The double occupancy of C3 in [OCHCHCHCHCHO]⁻ from energy bounds alone

C₅H₅O₂⁻ is the planar all-trans zigzag O–CH–CH–CH–CH–CH–O, numbered 1 to 7 in that order. Its chain bonds lie in the yz plane at ±30° to +y, with the even atoms towards +z, and all its angles are 120°. Its bonds, and their symmetric copies, are O1–C2 = 1.25, C2–C3 = 1.43, C3–C4 = 1.41 and C–H = 1.09 Å. Ĥ is the Coulomb Hamiltonian of 8 π electrons (44 more are frozen) in 7 orbitals: π₁² π₂² π₃² π₄² of Hartree–Fock (RHF) in cc-pVDZ, and the 3 virtual π combinations closest to the STO-3G space. Its rounded integrals define a finite-basis problem, not the continuum one. Energies are in mEh, with totals counted from E(RHF) = −341.978 Eh. The Fock levels are π₁ −356 (21% each on O1 and O7), π₂ −343 (28% each on O1 and O7), π₃ −241 (34% on C4), π₄ −90 (35% each on C3 and C5), π₅ 338 (32% on C4), π₆ 480 (29% each on C2 and C6) and π₇ 571 (26% on C4). Percentages are uncertified weights of orbitals on atoms and, below, of vectors in excitations i → a of the RHF determinant (only the largest are listed).

ψ is the lowest of 254 ¹A₁ states (in C₂v), and A is the double occupancy of C3, n↑n↓ in its atomic π orbital, averaged over its C₂v images. Operators are projected on these states. Atomic orbitals are the valence STO-3G functions, projected on the active orbitals and Löwdin-orthogonalized. Enclose ⟨A⟩ in ψ from the concavity of the lowest energy of Ĥ + λA, using a sharp floor under the second level and these trial states, found anew at each λ in fixed orbitals: configuration interaction truncated by excitation rank. Bounds are rounded outwards. Widths are taken from the printed bounds; other table entries, intermediate steps and diagnostics use unrounded values.

As exceptions, the worked example's bounds on ⟨A⟩, its δ, each λ* and ratios quoted in the text come from the printed numbers. The Ritz bound U is rounded up, and Temple's L down.

The RHF value is 0.425. A's spectrum lies between A₋ = 0 and A₊ = 1. With ψ as a trial state, the lowest ¹A₁ level of Ĥ + λ(A − 0.42) obeys E₀(λ) ≤ E₀(0) + λ(⟨A⟩ − 0.42). So ⟨A⟩ is enclosed by a Ritz bound U ≥ E₀(0) and Temple's L = E − σ²/(β − E) ≤ E₀(±λ), where E and σ are a trial state's mean energy and spread. β is the second level (at λ = 0, 41% π₄ → π₆) rounded down, and is proved by an untimed Cholesky factorization after lifting the lowest state. λ is in mEh.

CISDT (131 functions) has U = −56.3. At λ = 200, L = −74.38 − 73.018²/(210 + 74.38) ≈ −93.2, so ⟨A⟩ ≥ 0.42 + (−93.2 + 56.3)/200 ≈ 0.23. At λ = −200, L = −55.98 − 51.260²/(297 + 55.98) ≈ −63.5, so ⟨A⟩ ≤ 0.42 + (−56.3 + 63.5)/200 ≈ 0.46.
λ | E | σ | β | L | ⟨A⟩
−1000 | −222.9 | 69.8 | 218 | −234.0 | ≤ 0.60
−500 | −89.5 | 43.6 | 319 | −94.2 | ≤ 0.50
−200 | −56.0 | 51.3 | 297 | −63.5 | ≤ 0.46
−100 | −53.9 | 56.1 | 280 | −63.4 | ≤ 0.50
−50 | −54.6 | 58.8 | 270 | −65.3 | ≤ 0.60
0 | −56.4 | 61.5 | 260 | −68.4 | –
50 | −59.3 | 64.3 | 248 | −72.8 | ≥ 0.09
100 | −63.3 | 67.2 | 236 | −78.4 | ≥ 0.19
200 | −74.4 | 73.0 | 210 | −93.2 | ≥ 0.23
500 | −129.1 | 90.1 | 116 | −162.3 | ≥ 0.20
1000 | −269.0 | 114 | −67 | −333.6 | ≥ 0.14

Summed over excited states, the uncertified curvature −E₀″(0) is χ = 2×0.142²/319 (41% π₄ → π₆) + 2×0.142²/475 (13% π₃ → π₇) + 2×0.104²/570 (18% π₁ π₃ → π₅²) + 2×0.138²/589 (33% π₁ → π₇) + … ≈ 0.000451. If the uncertainty δ = U − L(0) = 12.1 and χ stayed constant, ±λ would give a width of 2δ/λ + χλ, which is least, 0.21, at λ* = √(24.2/0.000451) ≈ 230. Of the actual 0.23, rounding aside, about 50% comes from the errors of L, 41% from curvature and the rest from the error of U. Upper bounds E cannot replace L: doing so at λ = ±10 would claim [0.3705, 0.3749], and miss the true 0.3687.

For each trial space, trying round λ in a range set by λ*, the excitation gap and A's spread, and with the width in units of 0.0561, the distance from RHF's 0.4248 to the uncertified true 0.3687:
trial | dimension | ms each | δ | λ* | best λ tried | lower | upper | width
RHF | 1 | <0.1 | 210 | 970 | 200, −500 | A₋ | 0.9 | 16
CISD | 49 | 0.2 | 14 | 250 | ±200 | 0.19 | 0.48 | 5.2
CISDT | 131 | 0.4 | 12 | 230 | ±200 | 0.23 | 0.46 | 4.1
CISDTQ | 218 | 1 | 0.28 | 35 | ±50 | 0.350 | 0.385 | 0.62
CISDTQ5 | 248 | 2 | 0.15 | 26 | ±20 | 0.356 | 0.381 | 0.45

From CISDT to CISDTQ5, δ shrinks 80-fold and the width 9.2-fold. The RHF value, 0.4248, is first excluded by CISDTQ, and CISDTQ5 proves that correlation in this space lowers ⟨A⟩ by 0.043 to 0.069.

Varying C2–C3, with new orbitals, CISDTQ5 gives:
C2–C3 | RHF value | β − U | δ | λ | lower | upper
1.30 Å | 0.398 | 317 | 0.11 | ±20 | 0.332 | 0.352
1.43 Å | 0.425 | 318 | 0.15 | ±20 | 0.356 | 0.381
1.60 Å | 0.462 | 301 | 0.21 | ±20 | 0.390 | 0.423
1.70 Å | 0.484 | 288 | 0.26 | ±50 | 0.411 | 0.448

So ⟨A⟩ rises at each step up to 1.60 Å.